When does the tail 1/r⁵ + 4/r¹⁰ outside a hard core first bind in four dimensions, ℓ = 0? Pointwise and averaged bounds

Take H = −∇² − g v(r) (ħ = 1, mass ½) in the continuum in four dimensions, with v(r) = 1/r⁵ + 4/r¹⁰ outside a hard core at r = 1, where the wavefunction vanishes. Bound states with ℓ = 0 appear at g = g₁, g₂, …. Write the radial function at zero energy as f/r², and bound g₁ by iterating from f₀ = 1. Compare the start 1 − 1/r, and the case of ℓ = 1.

Bounds are rounded outwards (lower ones down, upper ones up), and Temple's parameter ρ is rounded down. Errors and gaps come from the printed numbers.

Let h = Gf be the bounded solution of −h″ + h′/r = v f with h(1) = 0. G has a positive kernel and eigenvalues 1/gⱼ, so g₁ lies between the extremes of f/Gf for any positive f (Collatz–Wielandt). Put fₙ₊₁ = Gfₙ.

v f₀ = 1/r⁵ + 4/r¹⁰
f₁ = 7/60 − 1/(15r³) − 1/(20r⁸)
f₀/f₁ has its minimum 1/(7/60) = 60/7 ≈ 8.5714 at r = ∞, and diverges at r = 1. Indeed f₀ − (60/7)f₁ = z³(4 + 3z⁵)/7 ≥ 0, with z = 1/r.
v f₁ = 7/(60r⁵) − 1/(15r⁸) + 7/(15r¹⁰) − 19/(60r¹³) − 1/(5r¹⁸)
f₂ = 9589/1029600 − 7/(900r³) + 1/(720r⁶) − 7/(1200r⁸) + 19/(8580r¹¹) + 1/(1440r¹⁶)
f₁/f₂ has its minimum (7/60)/(9589/1029600) = 120120/9589 ≈ 12.527 at r = ∞, and has its maximum, from the slopes, (3/5)/(613/23400) = 14040/613 ≈ 22.904 at r = 1. Then f₃ and f₄ are found in the same way, but not written out.

G is symmetric, so aᵢ₊ⱼ = ∫₁^∞ v fᵢ fⱼ dr/r depends only on i + j, and each aₖ/aₖ₊₁ is a Rayleigh quotient above g₁.
a₀ = 1/5 + 2/5 = 3/5 = 0.6
a₁ = 7/300 − 1/120 + 7/150 − 19/780 − 1/90 = 613/23400 ≈ 0.02619658, a₀/a₁ = 14040/613 ≈ 22.90375
a₂ = 25501/15444000 ≈ 0.001651191, a₁/a₂ = 404580/25501 ≈ 15.86526
a₃ ≈ 0.000109777585, a₂/a₃ ≈ 15.04124
a₄ ≈ 7.38492350×10⁻⁶, a₃/a₄ ≈ 14.86509

Temple's inequality needs a number ρ ≤ g₂. Here Tr G = ∫₁^∞ r v (1 − 1/r²) dr/2 = 7/60 ≈ 0.11667, so g₁ ≤ a₁/a₂ ≤ 15.87 gives g₂ ≥ 1/(7/60 − 1/15.87) ≥ 18.6. Likewise Tr G² = 1291/257400 ≈ 0.0050155 gives g₂ ≥ 30.9. With ρ = 30.9, g₁ ≥ (ρaₖ₊₁ − aₖ)/(ρaₖ₊₂ − aₖ₊₁) if the numerator is positive, and k = 0 gives about 0.209474/0.0248252. The row for fₙ gives the extremes of fₙ₋₁/fₙ, and then Temple's lower and Rayleigh's upper bound from the unrounded moments up to a₂ₙ, each pair with its relative gap.

iterate | least ratio | greatest | gap/g₁ | Temple | Rayleigh | gap/g₁
f₁ | 8.5 | none | open | 8.4 | 15.9 | 51%
f₂ | 12.5 | 23.0 | 71% | 14.70 | 14.866 | 1.1%
f₃ | 14.06 | 15.9 | 12% | 14.7995 | 14.8101 | 0.072%
f₄ | 14.58 | 15.05 | 3.2% | 14.80537 | 14.80614 | 0.0052%

A validated node count gives 14.805830 < g₁ < 14.805831, and g₂ ≈ 54.45. Measured from the middle of that interval, the last step divided the least ratio's error by 3.3 and Rayleigh's by 14. Knowing g₂ ≥ 54.4 would raise Temple's bound at f₂ to 14.7988, and cut its error from 0.71% to 0.047%.

Starting instead from f₀ = 1 − 1/r:
v f₀ = 1/r⁵ − 1/r⁶ + 4/r¹⁰ − 4/r¹¹
f₁ = 137/3960 − 1/(15r³) + 1/(24r⁴) − 1/(20r⁸) + 4/(99r⁹)
f₀/f₁ has an interior minimum just above 13.3 at r ≈ 1.1, and has its maximum 1/(137/3960) = 3960/137 ≈ 28.905 at r = ∞.
v f₁ = 137/(3960r⁵) − 1/(15r⁸) + 1/(24r⁹) + 137/(990r¹⁰) − 19/(60r¹³) + 41/(198r¹⁴) − 1/(5r¹⁸) + 16/(99r¹⁹)
f₂ = 1063883/498841200 − 137/(59400r³) + 1/(720r⁶) − 1/(1512r⁷) − 137/(79200r⁸) + 19/(8580r¹¹) − 41/(33264r¹²) + 1/(1440r¹⁶) − 16/(31977r¹⁷)
f₁/f₂ has an interior minimum just above 14.28 at r ≈ 1.004, and has its maximum (137/3960)/(1063883/498841200) = 17257890/1063883 ≈ 16.222 at r = ∞.
a₀ = 1/5 − 1/3 + 1/7 + 2/5 − 8/11 + 1/3 = 6/385 ≈ 0.01558442
a₁ = 584581/564864300 ≈ 0.001034905, a₀/a₁ = 8803080/584581 ≈ 15.05879
a₂ ≈ 0.00006961211, a₁/a₂ ≈ 14.86674
So a₁/a₂ gives g₁ ≤ 14.867, an error of 0.41% instead of 7.4%, and f₁/f₂ lies between 14.28 and 16.3, a gap of 14% instead of 71%.

For ℓ = 1, the radial function is f/r³, −h″ + 3h′/r = v f with h(1) = 0, and aᵢ₊ⱼ = ∫₁^∞ v fᵢ fⱼ dr/r³. From f₀ = 1:
v f₀ = 1/r⁵ + 4/r¹⁰
f₁ = 5/56 − 1/(21r³) − 1/(24r⁸)
f₀/f₁ has its minimum 1/(5/56) = 56/5 = 11.2 at r = ∞, and diverges at r = 1. Indeed f₀ − (56/5)f₁ = z³(8 + 7z⁵)/15 ≥ 0, with z = 1/r.
v f₁ = 5/(56r⁵) − 1/(21r⁸) + 5/(14r¹⁰) − 13/(56r¹³) − 1/(6r¹⁸)
f₂ = 16301/3104640 − 5/(1176r³) + 1/(1260r⁶) − 5/(1344r⁸) + 13/(9240r¹¹) + 1/(1920r¹⁶)
f₁/f₂ has its minimum (5/56)/(16301/3104640) = 277200/16301 ≈ 17.005 at r = ∞, and has its maximum, from the slopes, (10/21)/(41/2940) = 1400/41 ≈ 34.146 at r = 1.
a₀ = 1/7 + 1/3 = 10/21 ≈ 0.4761905
a₁ = 5/392 − 1/210 + 5/168 − 13/840 − 1/120 = 41/2940 ≈ 0.01394558, a₀/a₁ = 1400/41 ≈ 34.14634
a₂ = 40309/66456936 ≈ 0.0006065432, a₁/a₂ = 4633902/201545 ≈ 22.99190
a₃ ≈ 0.00002808796, a₂/a₃ ≈ 21.59442
a₄ ≈ 1.320600×10⁻⁶, a₃/a₄ ≈ 21.26909
Tr G² = 1963/776160 ≈ 0.0025291 and g₁ ≤ a₁/a₂ ≤ 23 allow ρ = 39.5. Temple's quotient at f₂ is about 0.000502931/0.0000240757, so the moments give 20.88 ≤ g₁ ≤ 21.27, while f₁/f₂ lies between 17.0 and 34.2. These gaps are 1.8% and 81% of the node count's g₁ ≈ 21.14.